Temple and Schur bounds for Cu₄Ni as a 5-site fragment of the face-centred cubic lattice

Sites 1, 2, 3, 5 are Cu²⁺ (s = 1/2); site 4 is Ni²⁺ (s = 1). H = Σ J Sᵢ·Sⱼ over 5 bonds (model values, cm⁻¹):
J = 70 on 1–4
J = 60 on 2–4, 4–5
J = 50 on 1–3
J = 40 on 3–4
Bound E(S), the lowest energy of total spin S, and find the ground state's spin.

Bounds are rounded outwards (lower ones down, upper ones up), and the squared elements w and the terms of Schur's sum are rounded up. Errors and differences come from the printed numbers.

With S(…) summing spins, H is H₀ = 50 S₁·S₃ + 60 S(1,2,3,5)·S₄ plus V = 10 S₁·S₄ − 20 S₃·S₄. If S(1,3), S(1,3,5) and S(1,2,3,5) have spins a, b and c, H₀ has Kambe's levels ε = 25 a(a+1) − 30 c(c+1) + 30 S(S+1) − 97.5. Piece by piece,
  10 S₁·S₄ ≥ −10×(1/2)×(1 + 1) = −10
  −20 S₃·S₄ ≥ −20×(1/2)×1 = −10
So V ≥ −10 − 10 = −20.

By Weyl, a sector's nth level is at least its nth ε − 20; ρ is this bound for n = 2. Its first Kambe state has ⟨H⟩ = η ≥ E, where each bond of V adds J × projection factors × the dot product of the groups it joins. V's squared elements w to other states follow from 6j symbols, and only nonzero ones are listed. Temple gives E ≥ η − Σw/(ρ − η) if η < ρ. The Schur complement gives E ≥ L if L < ρ and Σ w/(ε − 20 − L) ≤ η − L.

S = 1, 6 multiplets: (a, b, c) = (1, 3/2, 2) at ε = −167.5, (0, 1/2, 1) at −97.5, (1, 1/2, 1) at −47.5, (1, 3/2, 1) at −47.5, …
  η = −167.5 + 10×(1/4)×(−3) − 20×(1/4)×(−3) = −160, and ρ = −117.5.
  To (0, 1/2, 1) at −97.5: w = (10 + 20)²×5/24 = 187.5
  To (1, 1/2, 1) at −47.5: w = (10 − 20)²×5/72 < 6.945
  To (1, 3/2, 1) at −47.5: w = (10 − 20)²×5/144 < 3.473
  Temple: E ≥ −160 − 197.918/42.5 ≥ −164.66.
  Schur: L = −164.13 works, as 187.5/46.63 + 6.945/96.63 + 3.473/96.63 ≤ 4.022 + 0.072 + 0.036 = 4.13 ≤ 4.13.

S = 0, 3 multiplets: (a, b, c) = (0, 1/2, 1) at ε = −157.5, (1, 1/2, 1) at −107.5, (1, 3/2, 1) at −107.5.
  η = −157.5 + 0 + 0 = −157.5, and ρ = −127.5.
  To (1, 1/2, 1) at −107.5: w = (10 + 20)²×1/3 = 300
  To (1, 3/2, 1) at −107.5: w = (10 + 20)²×1/6 = 150
  Temple: E ≥ −157.5 − 450/30 ≥ −172.50.
  Schur: L = −168.49 works, as 300/40.99 + 150/40.99 ≤ 7.319 + 3.66 = 10.979 ≤ 10.99.

Diagonalization certifies −163.1432 ≤ E(1) ≤ −163.1431. Errors from that upper end, relative to η − E ≈ −160 + 163.1431 = 3.1431, with Schur and Ritz keeping the lowest Kambe states exactly:
  Weyl: ≥ −187.5 (775%)
  Temple: ≥ −164.66 (48%)
  1 state: ≥ −164.13 (31%), ≤ −160 (100%)
  2 states: ≥ −163.215 (2.3%), ≤ −162.86 (9.0%)
  4 to 5 states: ≥ −163.1473 (0.13%), ≤ −163.112 (0.99%)

For other spins Weyl gives E(2) ≥ −67.5 from (1, 3/2, 2), E(3) ≥ 112.5 from (1, 3/2, 2). That leaves S = 0 and 1 open. With every sector diagonalized, E(0) ≤ −164.731 and any other spin has E ≥ −163.1432, so 0 is lowest, by at least 1.5878 cm⁻¹.